Is the ground state in a magnetic field rotationally symmetric?

(a) A particle in the plane has H = −∇² − BL + B²r²/4 + v, with L its angular momentum, B = 6 and v = r⁴/2 + 4/r². Let E(m) be its lowest energy with L = m. Without a field the ground state has m = 0. Prove or refute that it still has.
(b) As in (a), with v = 2r⁴ + 4/r².

Bounds are rounded outwards (lower ones down, upper ones up). Differences and percentages come from the rounded numbers as printed.

(a) For ψ = rᵐe^(imθ)f(r) with m ≥ 0, f is a radial function in 2m + 2 dimensions with V = v + B²r²/4 − mB, and E(−m) = E(m) + 2mB.

For m = 4, V = r⁴/2 + 9r² − 24 + 4/r². Take f = φ = e^(−3r²/2), so that f′/φ = −3r. Averaging over the normalized φ², ⟨rⁿ⁺²⟩/⟨rⁿ⟩ = (n + 10)/6, so ⟨1/r²⟩ = 3/4, ⟨r²⟩ = 5/3 and ⟨r⁴⟩ = 10/3. Then
  kinetic = ⟨9r²⟩ = 15
  potential = ⟨r⁴/2 + 9r² − 24 + 4/r²⟩ = 5/3 + 15 − 24 + 3 = −13/3
and E(4) ≤ 15 − 13/3 = 32/3 < 10.67.

For m = 0, V = r⁴/2 + 9r² + 4/r². For real W(r), integrating ‖ψ′ + Wψ‖² by parts gives H = A†A + U, with A = d/dr + W and U = V + div W − W², where div W = W′ + W/r (it is enough to treat ψ that vanish near r = 0). As A†A ≥ 0, E(0) ≥ inf U, and a number lies under U if the difference can be written with no negative term. With W = ar², U = (1/2 − a²)r⁴ + 9r² + 3ar + 4/r², and inf U is largest near a = 0.707. For W = r²/2,
  div W = 3r/2 and W² = r⁴/4
  U = r⁴/4 + 9r² + 3r/2 + 4/r²
  r²(U − 13) = r⁶/4 + 9r⁴ + 3r³/2 − 13r² + 4 = (r − 4/5)²(r⁴/4 + 25r³/64 + 575r²/64 + 125r/8 + 25/4) + 3r⁵/320 + 769r⁴/1600 ≥ 0
so E(0) ≥ 13.

So the claim is false. Uncertified, the levels for m = 0 to 5 are 18.621, 14.124, 11.916, 10.939, 10.603 and 10.639. The proved E(0) − E(4) ≥ 13 − 10.67 = 2.33 is 29% of the numerical difference.

(b) For m = 3, V = 2r⁴ + 9r² − 18 + 4/r². Take f = φ = r e^(−2r²), so that f′/φ = 1/r − 4r. Averaging over the normalized φ², ⟨rⁿ⁺²⟩/⟨rⁿ⟩ = (n + 10)/8, so ⟨1/r²⟩ = 1, ⟨r²⟩ = 5/4 and ⟨r⁴⟩ = 15/8. Then
  kinetic = ⟨16r² − 8 + 1/r²⟩ = 20 − 8 + 1 = 13
  potential = ⟨2r⁴ + 9r² − 18 + 4/r²⟩ = 15/4 + 45/4 − 18 + 4 = 1
and E(3) ≤ 13 + 1 = 14.

For m = 0, V = 2r⁴ + 9r² + 4/r². With W = ar², U = (2 − a²)r⁴ + 9r² + 3ar + 4/r², and inf U is largest near a = 1.41. For W = 4r²/3,
  div W = 4r and W² = 16r⁴/9
  U = 2r⁴/9 + 9r² + 4r + 4/r²
  r²(U − 91/6) = 2r⁶/9 + 9r⁴ + 4r³ − 91r²/6 + 4 = (r − 3/4)²(2r⁴/9 + r³/3 + 75r²/8 + 143r/8 + 1679/384) + 2(r − 7/8)² + r/256 + 19/2048 ≥ 0
so E(0) ≥ 91/6 > 15.16.

So the claim is false. Uncertified, the levels for m = 0 to 5 are 20.132, 15.830, 14.152, 13.954, 14.590 and 15.760. The proved E(0) − E(3) ≥ 15.16 − 14 = 1.16 is 19% of the numerical difference.